The two lowest D levels of charges −1, −1, +2 with masses 2, 1, ∞, by a spectral homotopy

Particles 1, 2 and 3 have charges −1, −1, +2 and masses 2, 1, ∞, and move in continuous space. With ħ = 1,
H = p₁²/4 + p₂²/2 − 2/r₁ − 2/r₂ + 1/r₁₂,
where r₁ and r₂ are measured from particle 3.
The D sector has L = 2 and even parity. Its continuum starts at E∞ = −4, the 1s energy of the pair (1, 3). Enclose its lowest levels E₁ ≤ E₂, relative to the binding energies Bₖ = E∞ − Eₖ, taking the bound on E₃ from a homotopy.

Bounds and the final ranges are rounded outwards (lower ends down, upper ends up), but Ritz values along the path to the nearest. Gaps, shortfalls and margins come from the printed numbers, unless stated otherwise.

The start. Dropping 1/r₁₂ leaves the hydrogenic H(0), whose lowest D levels are at least −4.22223 (1s3d), −4.12500 (1s4d), −4.08000 (1s5d), −4.05556 (1s6d), −4.04082 (1s7d), −4.03125 (1s8d), −4.02470 (1s9d), −4.02000 (1s10d), −4.01653 (1s11d) and −4.01389 (1s12d).

The homotopy. H(t) = H(0) + t × 1/r₁₂ increases with t, so a lower bound on a level holds for all later t. Each step picks a t at which level j is still under the known bound ρ on level j + 1, and bounds level j by Temple's inequality, Eⱼ ≥ ⟨H⟩ − σ²/(ρ − ⟨H⟩), for a function of 170 terms with variance σ². It starts from H(0)'s level 9, and rounds each bound down:
t | known | ⟨H(t)⟩ | σ² | new
0.175 | E₉ ≥ −4.01653 | −4.016653 | 5.06e-9 | E₈ ≥ −4.0167
0.35 | E₈ ≥ −4.0167 | −4.016806 | 1.22e-8 | E₇ ≥ −4.01693
0.52 | E₇ ≥ −4.01693 | −4.0171133 | 1.59e-8 | E₆ ≥ −4.01721
0.695 | E₆ ≥ −4.01721 | −4.017379 | 1.54e-8 | E₅ ≥ −4.01748
0.875 | E₅ ≥ −4.01748 | −4.017580 | 1.18e-8 | E₄ ≥ −4.0177
1 | E₄ ≥ −4.0177 | −4.020002 | 1.01e-8 | E₃ ≥ −4.02001
So the index falls from 9 to 3, and that level's Ritz value at t = 1 is −4.02000.

The lowest Ritz values along the path, in the homotopy's space of 170 terms:
t | E₁ | E₂ | E₃ | E₄ | E₅
0 | −4.22222 | −4.12500 | −4.08000 | −4.05556 | −4.04082
0.25 | −4.17014 | −4.09571 | −4.06125 | −4.04254 | −4.03125
0.5 | −4.12501 | −4.07032 | −4.04500 | −4.03125 | −4.02296
0.75 | −4.08682 | −4.04883 | −4.03125 | −4.02170 | −4.01595
1 | −4.05556 | −4.03125 | −4.02000 | −4.01389 | −4.01020

Temple and Lehmann. Take the bound on E₃ as ρ = −4.02001. No level lies between E₂ and ρ, so (H − E₂)(H + 4.02001) ≥ 0. Any ψ with ⟨H⟩ < −4.02001 and variance σ² then gives E₂ ≥ ⟨H⟩ − σ²/(−4.02001 − ⟨H⟩). Temple's bound uses the second Rayleigh–Ritz function, and Lehmann's the function that maximizes the right-hand side, among
ψ = [w₂²P(Ω) + w₁w₂P(Ω − 2) + w₁²P(Ω − 4)] exp(−4r₁ − 0.19r₂) + [w₂²P(Ω − 1) + w₁w₂P(Ω − 2)] exp(−3.1r₁ − 3.1r₂),
where wⱼ = xⱼ + iyⱼ, and each P(n) is any polynomial of degree n in r₁, r₂, r₁₂ (absent for n < 0). For φ = w₂² exp(−4r₁ − 0.19r₂), with θᵢ the angle at particle i,
Hφ/φ ≈ −4.01805 − 1.43/r₂ + 1/r₁₂,
[H, r₁₂]φ/φ ≈ −3.5/r₁₂ + 2 cos θ₁ + 0.19 cos θ₂ + 2w₁/(w₂r₁₂),
so a factor 1 + (2/3)r₁₂ cancels φ's pole at r₁₂ = 0. The table gives the Ritz upper bound, that function's variance, the two lower bounds, and the gap from Lehmann to Ritz.
Ω | terms | Ritz | σ² | Temple | Lehmann | gap/B₂ | seconds
1 | 5 | −4.0286 | 3.66e-5 | −4.0329 | −4.0321 | 0.11 | 0.04
2 | 16 | −4.030686 | 2.90e-5 | −4.0335 | −4.03145 | 0.024 | 0.08
3 | 38 | −4.031180 | 1.72e-5 | −4.0328 | −4.03140 | 0.0070 | 0.09
4 | 76 | −4.031247 | 7.78e-6 | −4.03194 | −4.031284 | 0.0012 | 0.2
5 | 135 | −4.031253 | 3.24e-6 | −4.03155 | −4.031268 | 4.8e-4 | 0.7
Interval arithmetic certifies −4.031268 ≤ E₂ ≤ −4.031253, and the upper bound gives the scale B₂ ≈ 0.03125.

A certificate of 9 terms:
ψ = (1 − 0.327r₂ − 0.00238r₁₂ + 0.0144r₂² − 0.000000737r₁r₁₂ + 0.0000648r₁₂² + 0.000131r₂³ − 0.0000331r₁r₂² + 0.0000331r₁r₂r₁₂) w₂² exp(−4r₁ − 0.19r₂)
has ⟨H⟩ ≈ −4.024163 and σ² ≈ 3.008e-5. Subtracting 3.008e-5/0.004153 gives E₂ ≥ −4.03141, which is 0.0050 B₂ short of the upper bound. Refitting without each term in turn, with unrounded coefficients, multiplies the shortfall by 1.1, 1.3, 1.1, 1.4, 1.0, 1.1, 1.3, 1.0, 1.0.

Uncertified moments of three trial functions for E₂, where a cusp is the mean logarithmic slope of ψ at contact:
function | Ritz, Ω = 2 | Lehmann, Ω = 2 | Ritz, Ω = 5
⟨r₁⟩ | 0.3750 | 0.3750 | 0.3750
⟨r₂⟩ | 22.52 | 35.78 | 21.00
⟨r₁₂⟩ | 22.52 | 35.78 | 21.00
⟨1/r₁₂⟩ | 0.05494 | 0.02972 | 0.06250
cusp in r₁ (Kato's value: −4) | −4.000 | −4.000 | −4.000

Level 1. The lower bound on E₂, rounded down, now serves as ρ = −4.0313, with
ψ = [w₂²P(Ω) + w₁w₂P(Ω − 2) + w₁²P(Ω − 4)] exp(−4r₁ − 0.56r₂) + [w₂²P(Ω − 1) + w₁w₂P(Ω − 2)] exp(−3.1r₁ − 3.1r₂). Its first term has Hφ/φ ≈ −4.1568 − 0.32/r₂ + 1/r₁₂.
Ω | terms | Ritz | σ² | Temple | Lehmann | gap/B₁ | seconds
0 | 1 | −4.029 | 0.00352 | – | – | – | 0.01
1 | 5 | −4.0507 | 0.00104 | −4.105 | −4.070 | 0.35 | 0.01
2 | 16 | −4.0546 | 4.53e-4 | −4.075 | −4.0568 | 0.040 | 0.03
3 | 38 | −4.05541 | 1.27e-4 | −4.0607 | −4.05569 | 0.0050 | 0.09
4 | 76 | −4.055545 | 2.555e-5 | −4.0566 | −4.055578 | 5.9e-4 | 0.3
5 | 135 | −4.0555625 | 3.64e-6 | −4.05572 | −4.0555662 | 6.7e-5 | 0.8
Up to Ω = 0 the Ritz value exceeds −4.0313, so no lower bound is given. At Ω = 2, by the unrounded values, Lehmann gives up about 7.3e-4 in ⟨H⟩ to cut σ² from 4.53e-4 to 6.36e-5. So −4.0555662 ≤ E₁ ≤ −4.0555625, and the upper bound gives the scale B₁ ≈ 0.05556.

A certificate of 8 terms:
ψ = (1 + 0.31r₂ + 0.016r₁₂ − 0.033r₁r₂ + 0.033r₁r₁₂ + 0.0054r₂³) w₂² exp(−4r₁ − 0.56r₂) + (−1.3r₂² + 1.3r₂r₁₂) w₂² exp(−3.1r₁ − 3.1r₂)
has ⟨H⟩ ≈ −4.055036 and σ² ≈ 2.03e-5. Subtracting 2.03e-5/0.023736 gives E₁ ≥ −4.05590, which is 0.0061 B₁ short of the upper bound. Refitted without each term in turn, the shortfall grows by factors of 15, 11, 2.0, 2.0, 2.0, 37, 1.4, 1.6.

Where the slack in E₁ is. By quadrature, each range of the larger distance holds these shares of the Ritz function's probability and variance:
max(r₁, r₂) | probability at Ω = 4 | σ² at Ω = 2 | σ² at Ω = 4
below 0.1 | < 0.1% | < 0.1% | < 0.1%
0.1 to 1 | < 0.1% | 41.4% | 41.2%
1 to 10 | 50.3% | 52.5% | 51.7%
10 to 30 | 49.7% | 6.1% | 7.0%
above 30 | < 0.1% | < 0.1% | 0.1%

What the starting level buys:
start at t = 0 | steps in t | E₃ ≥ | margin over E₂'s upper bound, in B₂
E₃ ≥ −4.08 | none | −4.08 | too low
E₄ ≥ −4.05556 | 0.33 | −4.05606 | too low
E₅ ≥ −4.04082 | 0.28, 0.56 | −4.04169 | too low
E₆ ≥ −4.03125 | 0.245, 0.49, 0.73 | −4.03239 | too low
E₇ ≥ −4.0247 | 0.215, 0.43, 0.645, 0.865 | −4.02593 | 0.17
E₈ ≥ −4.02 | 0.195, 0.385, 0.58, 0.77, 0.97 | −4.02132 | 0.32
E₉ ≥ −4.01653 | 0.175, 0.35, 0.52, 0.695, 0.875, 1 | −4.02001 | 0.36
E₁₀ ≥ −4.01389 | 0.16, 0.32, 0.475, 0.635, 0.795, 0.96, 1 | −4.02001 | 0.36
For comparison, Bazley's method, which replaces 1/r₁₂ by the inverse of the matrix of r₁₂ on 12 hydrogenic states, gives E₃ ≥ −4.02006, a margin of 0.36 B₂.

What follows. Far out, particle 2 feels −1/r, so B = 0.5/ν² defines an effective quantum number ν. The last 2 columns show how far each lower bound falls short of the best upper one, divided by that level's scale.
k | Bₖ | ν | H(0) | Lehmann
1 | 0.0555625 to 0.0555662 | 2.99971 to 2.99982 | 3.0 | 6.7e-5
2 | 0.031253 to 0.031268 | 3.9988 to 3.9999 | 3.0 | 4.8e-4